Anticommuting sets for five Pauli strings on five qubits

Each site has a spin ½ with Pauli matrices X, Y, Z, and a string is a product of these. Enclose the lowest eigenvalue E₀ of
  (a) H = Y₁Y₂ + 2Z₁X₃ − Y₃X₅ − Z₁Z₂Y₄ − 2Z₁X₂X₅
  (b) H = 2Y₁Y₂ − Z₁X₃ + 2Y₃X₅ + Z₁Z₂Y₄ + 2Z₁X₂X₅
  (c) H = −3Y₁Y₂ + Z₁X₃ − 2Y₃X₅ − 3Z₁Z₂Y₄ + 3Z₁X₂X₅

Bounds are rounded outwards (lower ones down, upper ones up). Percentages come from the rounded numbers as printed.

(a) Giving each term its own lowest eigenvalue, E₀ ≥ −7. These terms anticommute:
  Y₁Y₂ with Z₁X₃
  Z₁X₃ with Y₃X₅
  Z₁Z₂Y₄ with Z₁X₂X₅
A sum Σ aP of mutually anticommuting strings squares to Σ a², so it is at least −√(Σ a²). Splitting the terms into such groups,
  2Z₁X₃ − Y₃X₅ ≥ −√(4 + 1) = −√5
  −Z₁Z₂Y₄ − 2Z₁X₂X₅ ≥ −√(1 + 4) = −√5
  Y₁Y₂ ≥ −1
and E₀ ≥ −1 − 2√5 ≥ −5.4722.

Putting a = ⟨P⟩ gives Σ⟨P⟩² ≤ 1 on any such set. These inequalities can be added with weights, even where the sets overlap. The weighted sets
  2 × {Y₁Y₂, Z₁X₃}
  3 × {Z₁Z₂Y₄, Z₁X₂X₅}
  2 × {Z₁X₃, Y₃X₅}
add up to 2⟨Y₁Y₂⟩² + 4⟨Z₁X₃⟩² + 2⟨Y₃X₅⟩² + 3⟨Z₁Z₂Y₄⟩² + 3⟨Z₁X₂X₅⟩² ≤ 7. By Cauchy–Schwarz, with each squared coupling divided by its coefficient in that sum,
  ⟨H⟩² ≤ 7·(1/2 + 4/4 + 1/2 + 1/3 + 4/3) = 77/3,
so E₀ ≥ −5.0663.

For an upper bound, take these blocks side by side (unnormalized, with Z = 1 on ↑):
  7|↑↑↑⟩ + (−5 − 5i)|↑↑↓⟩ − 4|↑↓↑⟩ + (3 + 3i)|↑↓↓⟩ + (3 − 3i)|↓↑↑⟩ − 4i|↓↑↓⟩ + (5 − 5i)|↓↓↑⟩ − 7i|↓↓↓⟩ on sites 1, 2 and 3, with ⟨Y₃⟩ = ⟨Y₁Y₂⟩ = ⟨Z₁X₃⟩ = −94/133, ⟨Z₁X₂⟩ = −116/133, ⟨Z₁Z₂⟩ = 65/133
  |↑⟩ + i|↓⟩ on site 4, with ⟨Y₄⟩ = 1
  |↑⟩ − |↓⟩ on site 5, with ⟨X₅⟩ = −1
A term's mean is the product of its parts' means in the blocks. This gives ⟨H⟩ = −94/133 + 2·(−94/133) − (−94/133)·(−1) − 65/133 − 2·(−116/133)·(−1) = −673/133 ≤ −5.0601.

Hence −5.0663 ≤ E₀ ≤ −5.0601, a gap of 0.12% of the trial energy's depth below the spectrum's mean (at 0). Numerically (uncertified) E₀ ≈ −5.06450, so the upper bound has 71% of the slack.

(b) Term by term, E₀ ≥ −8. Grouping the terms,
  −Z₁X₃ + 2Y₃X₅ ≥ −√(1 + 4) = −√5
  Z₁Z₂Y₄ + 2Z₁X₂X₅ ≥ −√(1 + 4) = −√5
  2Y₁Y₂ ≥ −2
and E₀ ≥ −2 − 2√5 ≥ −6.4722.

The weighted sets
  1 × {Y₁Y₂, Z₁X₃}
  1 × {Z₁Z₂Y₄, Z₁X₂X₅}
  1 × {Z₁X₃, Y₃X₅}
add up to ⟨Y₁Y₂⟩² + 2⟨Z₁X₃⟩² + ⟨Y₃X₅⟩² + ⟨Z₁Z₂Y₄⟩² + ⟨Z₁X₂X₅⟩² ≤ 3. By Cauchy–Schwarz,
  ⟨H⟩² ≤ 3·(4 + 1/2 + 4 + 1 + 4) = 81/2,
so E₀ ≥ −9√2/2 ≥ −6.3640.

For an upper bound, start from the uniform mixture with Y₁Y₂ = Z₁X₂X₅ = Y₃X₅ = −1. With c = cos θ and s = sin θ, U = exp(iθG/2) has U†PU = cP + i·sPG if P anticommutes with G. Apply U in turn for
  G = Y₂Y₄X₅, c₁ = 15/17, s₁ = 8/17
  G = X₁Y₂X₃, c₂ = 24/25, s₂ = 7/25
Only products of the fixed strings have nonzero means in the starting state, so ⟨Y₁Y₂⟩ = ⟨Y₃X₅⟩ = −c₂ = −24/25, ⟨Z₁X₃⟩ = s₂ = 7/25, ⟨Z₁Z₂Y₄⟩ = −s₁ = −8/17, ⟨Z₁X₂X₅⟩ = −c₁ = −15/17. This gives ⟨H⟩ = 2·(−24/25) − 7/25 + 2·(−24/25) − 8/17 + 2·(−15/17) = −2701/425 ≤ −6.3552.

Hence −6.3640 ≤ E₀ ≤ −6.3552, a gap of 0.14% of the trial energy's depth below the spectrum's mean (at 0). Numerically E₀ ≈ −6.35917, so the lower bound has 55% of the slack.

(c) Term by term, E₀ ≥ −12. Grouping the terms,
  −3Y₁Y₂ + Z₁X₃ ≥ −√(9 + 1) = −√10
  −3Z₁Z₂Y₄ + 3Z₁X₂X₅ ≥ −√(9 + 9) = −3√2
  −2Y₃X₅ ≥ −2
and E₀ ≥ −2 − 3√2 − √10 ≥ −9.4050.

The weighted sets
  3 × {Y₁Y₂, Z₁X₃}
  4 × {Z₁Z₂Y₄, Z₁X₂X₅}
  2 × {Z₁X₃, Y₃X₅}
add up to 3⟨Y₁Y₂⟩² + 5⟨Z₁X₃⟩² + 2⟨Y₃X₅⟩² + 4⟨Z₁Z₂Y₄⟩² + 4⟨Z₁X₂X₅⟩² ≤ 9. By Cauchy–Schwarz,
  ⟨H⟩² ≤ 9·(9/3 + 1/5 + 4/2 + 9/4 + 9/4) = 873/10,
so E₀ ≥ −9.3435.

For an upper bound, start from the uniform mixture with Y₁Y₂ = Y₃X₅ = 1, Z₁X₂X₅ = −1. Apply U in turn for
  G = Y₂Y₄X₅, c₁ = 21/29, s₁ = −20/29
  G = X₁Y₂X₃, c₂ = 40/41, s₂ = 9/41
Then ⟨Y₁Y₂⟩ = ⟨Y₃X₅⟩ = c₂ = 40/41, ⟨Z₁X₃⟩ = −s₂ = −9/41, ⟨Z₁Z₂Y₄⟩ = −s₁ = 20/29, ⟨Z₁X₂X₅⟩ = −c₁ = −21/29. This gives ⟨H⟩ = −3·(40/41) − 9/41 − 2·(40/41) − 3·(20/29) + 3·(−21/29) ≤ −9.3389.

Hence −9.3435 ≤ E₀ ≤ −9.3389, a gap of 0.049% of the trial energy's depth below the spectrum's mean (at 0). Numerically E₀ ≈ −9.34166, so the upper bound has 60% of the slack.